Bounding an observable with 2-RDM conditions: 6 electrons in 6 orbitals of the anion C=[C-]C=N

The anion C₃H₄N⁻ (SMILES C=[C-]C=N, with its heavy atoms numbered from the left). Bond lengths in Å: C2–C3 1.36; C3–N 1.32; C3–H7 1.12. We keep 6 electrons in 6 localized RHF/6-31G orbitals, and freeze the other 24. Filled in the mean field: 1 = σ(C2–C3), 2 = σ(C3–H7), 3 = π(C3–N). Empty: 4 = π*(C2–C3–N), 5 = σ*(C3–H7), 6 = σ*(C2–C3).

H = Σ h_pq E_pq + ½ Σ (pq|rs)(E_pq E_rs − δ_qr E_ps), where E_pq = a_p†a_q + b_p†b_q, and a and b annihilate up and down electrons. Our bounds are for this finite model, defined by these rounded integrals, with h_pq = h_qp, (pq|rs) = (qp|rs) = (rs|pq) and all others zero. Repulsion integrals under 10 were replaced by their mean field. All energies are in millihartree.
h11 = −2837, h22 = −2574, h33 = −1956, h44 = −1917, h55 = −1771, h66 = −1583, h12 = −151, h13 = 46, h14 = −80, h15 = −41, h16 = 235, h23 = 1, h25 = −311, h26 = 29, h34 = 207, h36 = −14, h45 = 8, h46 = −19, h56 = 4
(11|11) = 740, (11|22) = 410, (11|33) = 318, (11|44) = 477, (11|55) = 428, (11|66) = 676, (22|22) = 668, (22|33) = 311, (22|44) = 411, (22|55) = 624, (22|66) = 418, (33|33) = 528, (33|44) = 415, (33|55) = 324, (33|66) = 325, (44|44) = 489, (44|55) = 423, (44|66) = 482, (55|55) = 628, (55|66) = 439, (66|66) = 674
(12|12) = 17, (14|14) = 28, (15|15) = 21, (16|16) = 141, (24|24) = 26, (25|25) = 157, (26|26) = 19, (34|34) = 103, (45|45) = 21, (46|46) = 33, (56|56) = 23
(11|13) = −19, (11|14) = 12, (11|25) = 104, (11|26) = −32, (11|34) = −88, (11|46) = −35, (22|12) = 25, (22|14) = 19, (22|15) = 31, (22|16) = −77, (22|34) = −73, (22|46) = −17, (22|56) = −12, (33|14) = 16, (33|15) = −11, (33|16) = −47, (33|25) = 60, (33|26) = 12, (33|34) = 91, (33|36) = 14, (33|56) = 24, (44|14) = 15, (44|16) = −48, (44|25) = 99, (44|34) = −33, (44|46) = −22, (55|12) = 17, (55|14) = 21, (55|15) = 23, (55|16) = −89, (55|34) = −70, (55|46) = −18, (66|13) = −13, (66|25) = 110, (66|26) = −25, (66|34) = −86, (66|36) = −10, (66|46) = −20
(12|15) = 17, (12|16) = −11, (12|26) = −12, (12|56) = −14, (13|14) = −11, (13|46) = 11, (14|16) = −22, (14|24) = 11, (14|46) = −15, (15|26) = −12, (15|56) = −19, (16|25) = −39, (16|34) = 16, (23|24) = −13, (23|45) = −11, (24|35) = −10, (24|45) = 21, (24|46) = −13, (25|34) = −26, (26|56) = 17, (34|46) = 10, (35|45) = −10, (36|46) = −12, (45|46) = −10

We want two-sided bounds on A = d4, the probability that π*(C2–C3–N) is doubly occupied, in the lowest singlet. Which conditions matter for it? The variational 2-RDM (two-electron reduced density matrix) lower bound, or bootstrap, is a semidefinite program. Its unknowns are the one- and two-body moments (expectation values), and it minimizes ⟨H⟩ under conditions that the true state meets. The moments that it finds, the minimizer, need not be those of any state. They can be taken real, and averaged over spin rotations. We start with the sum rules ⟨N⟩ = 6, ⟨E_pq N⟩ = 6⟨E_pq⟩ and ⟨S²⟩ = 0, and with ⟨O†O⟩ ≥ 0 for every O that removes two electrons (the P condition), adds two (Q) or moves one (G). To bound A, we minimize ⟨A⟩ or ⟨−A⟩ instead, with the ceiling ⟨H⟩ ≤ −8714.98, which is just above the energy of multireference CISD (up to two electrons moved from 222000 or 220200). We build several such CI states with the help of the exact eigenvector, and pick one with a small error. At each step we try further conditions, going on to larger ones, up to a limit, if none gains much. We shortlist them by their results, and from that list keep the cheapest that narrows the range at least nine tenths as much as the best. Tables also give the gain in the energy bound.

For orbital 1, say, α1 = a1†a1, β1 = b1†b1, α1′ = 1 − α1, n1 = E11, m1 = 2 − n1, S1 is its spin, and z1, s1 and d1 project on zero, single and double occupation. A configuration lists the number of electrons in each orbital. We compare with a trial state, here the lowest singlet eigenvector, at −8715.234. Its main configurations, with their weights rounded down, are 222000 97.0%, 220200 1.2%, 202020 0.82%, 022002 0.29%, 221100 0.17%, 211110 0.10%. Numbers are computed in floating point unless they are called proved. Proved bounds are rounded outwards. Unproved energies and gains can be off by 1 in their last digit, as we round them so that they add up. Working uses the printed numbers, an expectation value given without working uses the unrounded moments, and a 0 may be a small number rounded.

The trial state has ⟨A⟩ = 0.01349. Adding λA to H, made Hermitian, would change its energy by λ⟨A⟩ − ½χλ² to second order, with χ = 0.029 per hartree. So actual states with a small extra energy g can shift ⟨A⟩ by about √(2χg). P, Q and G bound the energy by −8718.507, which is g = 3.527 below the ceiling, and that suggests a range of ±0.01430. Diagonalizing H + λA for all λ shows that actual singlet states within that g shift it by −0.01052 and +0.01805 at most.

Step 1. The range is 0.00428 to 0.03403, a width of 0.02975. We always look at the end that is further from the trial state's value. Here that is the upper end, the minimizer of ⟨−A⟩. We show a few of the moments, rounded, in units of 10⁻⁴. We mostly pick ones that differ a lot from the trial state's, or that A or a test below depends on.
moment | meaning | trial state | minimizer
d4 | π*(C2–C3–N) doubly occupied | 135 | 340
m3 | holes in π(C3–N) | 297 | 726
n4 | electrons in π*(C2–C3–N) | 304 | 728
m1n4 | holes in σ(C2–C3) times electrons in π*(C2–C3–N) | 16 | 139
n4n5 | electrons in π*(C2–C3–N) times electrons in σ*(C3–H7) | 17 | 156
E43² | a pair from π(C3–N) to π*(C2–C3–N) | −2263 | −3522
E32E54 | electrons from σ(C3–H7) to π(C3–N) and from π*(C2–C3–N) to σ*(C3–H7) | 132 | 290
Against the trial state, the minimizer changes the terms of H that move no electrons by +24.84. Among the others, it saves most on moving a pair from π(C3–N) to π*(C2–C3–N) (−12.98).
With K = n4 + n5 + n6 electrons excited, ⟨K(K − 1)⟩/⟨K⟩ would be 1 for double excitations alone. It is 1.00 in the trial state and 1.48 in the minimizer, whose excitations come in larger bunches.

In the first two steps we search separately for broken equations ⟨[H, E_pq]⟩ = 0, and may reserve a numbered test for one of them, even if other kinds of test promise more. To find the other numbered tests, we scan thousands of simple inequalities at the minimizer, and pick a few that it breaks, favouring short ones with a large estimated gain.

(1) An eigenstate's energy doesn't change to first order when π*(C2–C3–N) is rotated into σ*(C2–C3), so ⟨[H, E64]⟩ = 0. We write out the commutator's largest terms, with the moments as plain numbers, and add the others last.
⟨[H, E64]⟩ = ⟨−101 n4 + 563 E64 + 22 E61² − 103 E43E63 + 113 E41E61 − 44 d4 + 90 E64m3 + …⟩ = −101(0.0728) + 563(0.0055) + 22(−0.1202) − 103(−0.0246) + 113(0.0204) − 44(0.034) + 90(0.011) + 1.07 ≈ −1.5, which is impossible.

Erdahl's T2 condition is ⟨O†O + OO†⟩ ≥ 0 for any sum O of products of a creator followed by two annihilators. The three-body terms cancel.
(2) This tests the amplitude for moving two electrons from σ(C3–H7) and π*(C2–C3–N) to π(C3–N) and σ*(C3–H7) with the T2 operators u = E45a2 and v = E32a2, writing (u,v) for ⟨u†v + vu†⟩.
(u,u) = ⟨n5 + ½ m2n4 − ½ m2n5 − ½ n4n5 − 2 S4·S5⟩ = 218 + ½(116) − ½(426) − ½(156) − 2(−1) = −13, which is already impossible
(v,v) = ⟨½ m3 + z2 − ½ m2m3⟩ = ½(726) + 104 − ½(106) = 414
(u,v) = ⟨½ E32E54⟩ = ½(290) = 145
For O = 3u − v, (O,O) = 9(−13) + 414 − 6(145) = −573, which is impossible. The trial state gives 97.

(3) An odd number of electrons in σ(C2–C3), π*(C2–C3–N) and σ*(C2–C3) leaves a net spin. With Y = m1 − n4 − n6 + 1 and T = S1 + S4 + S6, Y + 2Tz is odd, so its square is at least 1, and averaging over rotations gives 3Y² + 4T² ≥ 3.
⟨Y²⟩ = ⟨1 + 3 m1 − n4 − n6 + 2 z1 + 2 d4 + 2 d6 − 2 m1n4 − 2 m1n6 + 2 n4n6⟩ = 10000 + 3(96) − 728 − 94 + 2(44) + 2(340) + 2(38) − 2(139) − 2(169) + 2(82) = 9858
⟨T²⟩ = ⟨¾ s1 + ¾ s4 + ¾ s6 + 2 S1·S4 + 2 S1·S6 + 2 S4·S6⟩ = ¾(8) + ¾(47) + ¾(18) + 2(−1) + 2(−5) + 2(−1) ≈ 41
⟨3Y² + 4T² − 3⟩ = 3(9858) + 4(41) − 30000 = −262, which is impossible. The trial state gives 35.

T1 is like T2, but for products of three annihilators. Braces limit O to some orbitals. Three sets in braces give the orbitals for each of O's three factors. Doublet or quartet limits O to that spin. We can ask that a few orbitals have a positive reduced density matrix, with only the electron numbers and spins that the other orbitals can complete. Its higher moments are new unknowns, shared with any other condition on those orbitals. The Brillouin conditions are ⟨[H, E_pq]⟩ = 0, which holds in any eigenstate.
A condition's cost is its number of Lagrange multipliers: one for an equation or inequality, and r(r + 1)/2 for each spin block with r rows, which makes 2034 for P, Q and G.
To search for good orbitals for a type of condition, we estimate the gains of many choices for the end that we look at, solve with up to three of the most promising, and list the best for that end. Other candidates may just take the orbitals of a numbered test. In all we solve with 18 conditions, and list 10.
condition | cost | energy gain | least ⟨A⟩ | greatest ⟨A⟩ | width
(1) alone | 1 | 0.000 | 0.00428 | 0.03395 | 0.02967
(2) alone | 1 | 0.436 | 0.00437 | 0.03222 | 0.02785
(3) alone | 1 | 0.076 | 0.00428 | 0.03365 | 0.02937
Brillouin conditions | 15 | 0.000 | 0.00428 | 0.03386 | 0.02958
(3) for every choice of orbitals | 20 | 0.076 | 0.00428 | 0.03365 | 0.02937
T2 on {3,4}†{2}{2,5} | 24 | 0.596 | 0.00459 | 0.03174 | 0.02715
T2 on {1,2,5}†{3,4}{3,4} | 84 | 0.555 | 0.00462 | 0.03195 | 0.02733
density matrix of {2,4,5} | 105 | 0.740 | 0.00456 | 0.03061 | 0.02605
T1 on {2,3,4,5} | 220 | 1.092 | 0.00498 | 0.02949 | 0.02451
quartet T2 on {2,3,4,5} | 300 | 1.157 | 0.00504 | 0.02924 | 0.02420
The Brillouin conditions close 0% of the energy gap, and 1% of the range. We keep T1 on {2,3,4,5}.

Step 2. We look at the upper end, the minimizer of ⟨−A⟩.
moment | meaning | trial state | minimizer
d4 | π*(C2–C3–N) doubly occupied | 135 | 295
n4 | electrons in π*(C2–C3–N) | 304 | 638
m3n4 | holes in π(C3–N) times electrons in π*(C2–C3–N) | 558 | 1199
S2·S6 | spin correlation of σ(C3–H7) and σ*(C2–C3) | 2 | 6
E43² | a pair from π(C3–N) to π*(C2–C3–N) | −2263 | −3279
⟨K(K − 1)⟩/⟨K⟩ is 1.46, against 1.00 in the trial state.

(4) The spin of σ(C3–H7) can couple to σ*(C2–C3) only while that holds one electron, and S2·S6 is −¾ in a singlet and ¼ in a triplet. So S2·S6 ≤ ¼ s6.
⟨¼ s6 − S2·S6⟩ = ¼(15) − 6 = −2.25, which is impossible. The trial state gives 1.4.

(5) This tests the amplitude for moving two electrons from σ(C2–C3) and σ(C3–H7) to π(C3–N) with the T1 operators u = a3b3a4, v = a1b2a4 and w = b1a2a4.
(u,u) = ⟨α3β3α4 + α3′β3′α4′⟩ = ⟨½ n4 + z3 − ½ m3n4⟩ = ½(638) + 284 − ½(1199) = 3.5
(v,v) = ⟨α1β2α4 + α1′β2′α4′⟩ = ⟨½ n4 + ¼ m1m2 − ¼ m1n4 − ¼ m2n4 − ⅓ S1·S2 + ⅓ S1·S4 − ⅓ S2·S4⟩ = ½(638) + ¼(63) − ¼(137) − ¼(94) − ⅓(−6) + ⅓(−2) − ⅓(3) ≈ 277
(w,w) = ⟨β1α2α4 + β1′α2′α4′⟩ = ⟨½ n4 + ¼ m1m2 − ¼ m1n4 − ¼ m2n4 − ⅓ S1·S2 − ⅓ S1·S4 + ⅓ S2·S4⟩ = ½(638) + ¼(63) − ¼(137) − ¼(94) − ⅓(−6) − ⅓(−2) + ⅓(3) ≈ 281
(u,v) = ⟨a3†b3†b2a1⟩ = ⟨½ E31E32⟩ = ½(75) = 37.5
(u,w) = ⟨−a3†b3†b1a2⟩ = ⟨−½ E31E32⟩ = −½(75) = −37.5
(v,w) = ⟨−a1†b2†b1a2⟩ = ⟨⅔ S1·S2⟩ = ⅔(−6) = −4
For O = 9u − v + w, (O,O) = 81(3.5) + 277 + 281 − 18(37.5) + 18(−37.5) − 2(−4) = −500.5, which is impossible. The trial state gives 546.

T2′ extends T2 by letting each of its two squares add its own single annihilators, on any of the same orbitals, to O.
We solve with 24 conditions, and list 10. From a long list like this one we also drop some at random, but never the best of all for that end.
condition | cost | energy gain | least ⟨A⟩ | greatest ⟨A⟩ | width
(4) alone | 1 | 0.013 | 0.00499 | 0.02944 | 0.02445
(5) with any coefficients | 6 | 0.035 | 0.00499 | 0.02927 | 0.02428
Brillouin conditions | 15 | 0.006 | 0.00500 | 0.02940 | 0.02440
density matrix of {2,6} | 15 | 0.013 | 0.00499 | 0.02944 | 0.02445
T1 on {4}{1,3}{2,3} | 34 | 0.045 | 0.00500 | 0.02923 | 0.02423
density matrices of {1,2,3}, {1,2,5} and {1,2,6} | 315 | 0.427 | 0.00554 | 0.02761 | 0.02207
density matrices of {1,2,3}, {1,2,5}, {1,2,6} and {3,4,6} | 420 | 0.616 | 0.00575 | 0.02683 | 0.02108
T2′ on {1,2}†{5,6}{1,2,3} | 673 | 0.369 | 0.00548 | 0.02800 | 0.02252
density matrix of {1,2,5,6} | 860 | 0.877 | 0.00633 | 0.02585 | 0.01952
T1 on {1,2,4,5,6} | 875 | 0.974 | 0.00655 | 0.02533 | 0.01878
We keep T1 on {1,2,4,5,6}.

Step 3. We look at the upper end, the minimizer of ⟨−A⟩.
moment | meaning | trial state | minimizer
d4 | π*(C2–C3–N) doubly occupied | 135 | 253
m3 | holes in π(C3–N) | 297 | 538
n4 | electrons in π*(C2–C3–N) | 304 | 554
m1n4 | holes in σ(C2–C3) times electrons in π*(C2–C3–N) | 16 | 140
E43² | a pair from π(C3–N) to π*(C2–C3–N) | −2263 | −3055
⟨K(K − 1)⟩/⟨K⟩ is 1.37, against 1.00 in the trial state.

(6) This tests the amplitude for moving a pair from π(C3–N) to π*(C2–C3–N) with the T1 operators u = a1a4b4, v = a1a6b6 and w = a1a3b3.
(u,u) = ⟨α1α4β4 + α1′α4′β4′⟩ = ⟨½ m1 + d4 − ½ m1n4⟩ = ½(94) + 253 − ½(140) = 230
(v,v) = ⟨α1α6β6 + α1′α6′β6′⟩ = ⟨½ m1 + d6 − ½ m1n6⟩ = ½(94) + 34 − ½(148) = 7
(w,w) = ⟨α1α3β3 + α1′α3′β3′⟩ = ⟨1 − ½ m1 − m3 + z3 + ½ m1m3⟩ = 10000 − ½(94) − 538 + 245 + ½(108) = 9714
(u,v) = ⟨a6†b6†b4a4⟩ = ⟨½ E64²⟩ = ½(17) = 8.5
(u,w) = ⟨a4†b4†b3a3⟩ = ⟨½ E43²⟩ = ½(−3055) = −1527.5
(v,w) = ⟨a6†b6†b3a3⟩ = ⟨½ E63²⟩ = ½(60) = 30
For O = 12u − 7v + 2w, (O,O) = 144(230) + 49(7) + 4(9714) − 168(8.5) + 48(−1527.5) − 28(30) = −3269, which is impossible. The trial state gives 7804.

(7) This tests the amplitude for moving a pair from π(C3–N) to π*(C2–C3–N) with the T2 operators u = E13a3, v = E14a4 and w = n4a1.
(u,u) = ⟨½ m1 + z3 − ½ m1m3⟩ = ½(94) + 245 − ½(108) = 238
(v,v) = ⟨1 − ½ m1 − n4 + d4 + ½ m1n4⟩ = 10000 − ½(94) − 554 + 253 + ½(140) = 9722
(w,w) = ⟨n4 + 2 d4⟩ = 554 + 2(253) = 1060
(u,v) = ⟨½ E43²⟩ = ½(−3055) = −1527.5
(u,w) = 0
(v,w) = ⟨−E41²⟩ = 460
For O = 12u + 2v − w, (O,O) = 144(238) + 4(9722) + 1060 + 48(−1527.5) − 24(0) − 4(460) = −940, which is impossible. The trial state gives 8846.

A triangle inequality says that the probabilities of an occupation pattern on three spin orbitals and of its opposite have a nonnegative sum.
We solve with 15 conditions, and list 10.
condition | cost | energy gain | least ⟨A⟩ | greatest ⟨A⟩ | width
(6) with any coefficients | 6 | 0.110 | 0.00667 | 0.02485 | 0.01818
Brillouin conditions | 15 | 0.035 | 0.00661 | 0.02513 | 0.01852
T2 on {1,4}†{3,4}{1,3,4} | 157 | 0.010 | 0.00655 | 0.02528 | 0.01873
T1 on {3,4}{1,2,3}{3,4,6} | 259 | 0.234 | 0.00688 | 0.02414 | 0.01726
doublet T2 on {1,4,6}†{3,4}{1,3,4} | 300 | 0.113 | 0.00669 | 0.02474 | 0.01805
T2 on {1,3,4} | 423 | 0.050 | 0.00661 | 0.02513 | 0.01852
all triangle inequalities | 440 | 0.000 | 0.00655 | 0.02533 | 0.01878
quartet T2 on {1,2,4,5}†{1,3,4,6}{2,3,4,6} | 820 | 0.303 | 0.00698 | 0.02365 | 0.01667
density matrix of {1,3,4,6} | 860 | 0.484 | 0.00745 | 0.02277 | 0.01532
T2′ on {1,2,4,6}†{3,4}{1,3,4} | 981 | 0.156 | 0.00676 | 0.02453 | 0.01777
We keep the density matrix of {1,3,4,6}.

Step 4. We look at the upper end, the minimizer of ⟨−A⟩.
moment | meaning | trial state | minimizer
d4 | π*(C2–C3–N) doubly occupied | 135 | 228
m3 | holes in π(C3–N) | 297 | 490
n4 | electrons in π*(C2–C3–N) | 304 | 503
E43 | an electron from π(C3–N) to π*(C2–C3–N) | −528 | −641
E43² | a pair from π(C3–N) to π*(C2–C3–N) | −2263 | −2909

We solve with 20 conditions, and list 10.
condition | cost | energy gain | least ⟨A⟩ | greatest ⟨A⟩ | width
Brillouin conditions | 15 | 0.007 | 0.00749 | 0.02269 | 0.01520
T2 on {1,2}†{4,6}{1,2,3} | 378 | 0.066 | 0.00756 | 0.02231 | 0.01475
all triangle inequalities | 440 | 0.000 | 0.00745 | 0.02277 | 0.01532
density matrix of {1,2,4,6} | 860 | 0.246 | 0.00808 | 0.02129 | 0.01321
T2′ on {1,2}†{1,2,6}{3,4,6} | 1126 | 0.068 | 0.00756 | 0.02230 | 0.01474
doublet T1 | 2485 | 0.370 | 0.00844 | 0.02044 | 0.01200
all of T1 | 2695 | 0.373 | 0.00845 | 0.02043 | 0.01198
quartet T2 on {1,2,3,4,6}†{1,3,4,5,6}{2,3,4,5,6} | 2850 | 0.392 | 0.00845 | 0.02017 | 0.01172
T2′ on {1,2,4,5} | 2928 | 0.108 | 0.00770 | 0.02217 | 0.01447
T2 on {1,2,3,4,5}†{2,3,4}{2,3,4,5} | 3315 | 0.118 | 0.00772 | 0.02207 | 0.01435
We keep doublet T1.

For comparison, we add whole conditions to P, Q and G in place of ours.
condition | cost | energy gap | width | width with the Brillouin conditions too
all of T1 | 2695 | 0.442 | 0.01285 | 0.01280
all of T2′ | 30201 | 0.024 | 0.00802 | 0.00799

For the conditions that we kept, the Lagrange multipliers write A and −A as constants plus terms with nonnegative expectation values (sum-of-squares certificates, too long to print). Rounding them and the trial state, checking in exact arithmetic and rounding the result outwards proves 0.00843 ≤ ⟨A⟩ ≤ 0.02045.